Casimir inequalities for a spin-½ Heisenberg strip with five sites and one triangle per cell

Each cell n ∈ ℤ has spins aₙ, bₙ, cₙ, dₙ and fₙ of length ½ (ħ = 1), and

H = Σₙ [aₙ·bₙ + aₙ·cₙ + aₙ·dₙ + bₙ·fₙ + fₙ·bₙ₊₁ + cₙ·dₙ].

Bound the ground-state energy per cell, e, in exact rationals by adding angular momenta.

Bounds and percentage ranges are rounded outwards (lower ends down, upper ends up), but a fraction's decimal after ≈ is rounded to the nearest. The gap and percentages come from the printed bounds.

Averaged over n, let x = ⟨aₙ·bₙ⟩, y = ⟨aₙ·cₙ + aₙ·dₙ⟩/2, z = ⟨bₙ·fₙ + fₙ·bₙ₊₁⟩/2 and u = ⟨cₙ·dₙ⟩, so that e = x + 2y + 2z + u. A block here is two groups of spins, with one coupling inside each and one between them. The pairs in a group of total length A add up to [A(A + 1) − Σs(s + 1)]/2, and groups of lengths A ≥ B have a scalar product in [−B(A + 1), AB]. A block's lowest level, averaged over its images under the lattice's symmetries, is a linear inequality on the means, and a linear program combines these.

Single bonds give x ≥ −3/4, y ≥ −3/4, z ≥ −3/4 and u ≥ −3/4, so e ≥ −3/4 − 3/2 − 3/2 − 3/4 = −9/2 = −4.5.

Blocks of three spins:
- b₂·(f₁ + a₂) ≥ −½×(1 + 1), so x + z ≥ −1 (the last optimum had −3/2).
- (a₁ + c₁ + d₁)² ≥ 3/4 (spin ½ or more) puts its three pairs' sum at or above (3/4 − 3×3/4)/2, so 2y + u ≥ −3/4 (was −9/4).
- f₁·(b₁ + b₂) ≥ −½×(1 + 1), so z ≥ −1/2 (was −3/4).
Then e = (x + z) + (2y + u) + z ≥ −1 − 3/4 − 1/2 = −9/4 = −2.25. An optimal point is x = −1/2, y = 0, z = −1/2, u = −3/4.

Blocks of four spins:
- b₂·(f₁ + a₂ + f₂) ≥ −½×(3/2 + 1), so x + 2z ≥ −5/4 (was −3/2).
Then e = (x + 2z) + (2y + u) ≥ −5/4 − 3/4 = −2. An optimal point is x = −3/4, y = 0, z = −1/4, u = −3/4. Such blocks of five or six gain nothing in x, y, z and u alone.

All two-group blocks of up to six among seven consecutive spins (ordered a₁, b₁, c₁, d₁, f₁, a₂, …), with 17 unknowns, stay at −2.

From above, take products of blocks in which two groups at full length are coupled to their least total spin. The projection theorem gives the moments, and a bond between blocks has their product. Periods of 1 and 2 cells were searched.
- Single spins, repeated every cell: point a₁, d₁, f₁ up and b₁, c₁ down. Then x = −1/4, y = (−1/4 + 1/4)/2 = 0, z = −1/4 and u = −1/4, so e ≤ −1.
- Pairs, repeated every cell: couple c₁ with d₁ to a singlet, so that ⟨c₁·d₁⟩ = −3/4; point a₁, f₁ up and b₁ down. Then x = −1/4, y = 0, z = −1/4 and u = −3/4, so e ≤ −3/2 = −1.5.
- Up to five spins, repeated every cell: couple c₁ with d₁ to a singlet, so that ⟨c₁·d₁⟩ = −3/4; couple f₁ + a₂ (spin 1) with b₂ to total spin ½, pointing up, so that, for example, ⟨f₁·b₂⟩ = −1/2, ⟨fᶻ₁⟩ = 1/3 and ⟨bᶻ₂⟩ = −1/6. Then x = −1/2, y = 0, z = (−1/2 − 1/18)/2 = −5/18 and u = −3/4, so e ≤ −65/36 ≈ −1.8056.

Numerically, locally translation-invariant density matrices on 11 spins certify e ≥ −1.9590 (0.6 s for the best cluster tried), and a matrix-product state of bond dimension 32 certifies e ≤ −1.9494 (0.8 s). The gap between the rational bounds −2 and −65/36 is 0.194, about 10% of |e| ≈ 1.9494. By the numerical bounds, the rational lower bound's own error is 21 to 27% of that gap.

The matrix-product state has x = −0.479, y = 0.000, z = −0.360 and u = −0.750 (uncertified). Its excess over −2 is the sum of each inequality's slack times its multiplier:

inequality | slack | multiplier | product
x + 2z ≥ −5/4 | 0.051 | 1 | 0.051
2y + u ≥ −3/4 | 0.000 | 1 | 0.000

These products, from the rounded means, add up to 0.051.

With coupling J on the u bonds, e = x + 2y + 2z + Ju. Other blocks then matter too:
- a₁·(c₁ + d₁) ≥ −½×(1 + 1), so y ≥ −1/2.

J | optimal x, y, z, u | e ≥
0 to 1 | −1/4, −1/2, −1/2, 1/4 | −9/4 + (1/4)J
1 to 4 | −3/4, 0, −1/4, −3/4 | −5/4 − (3/4)J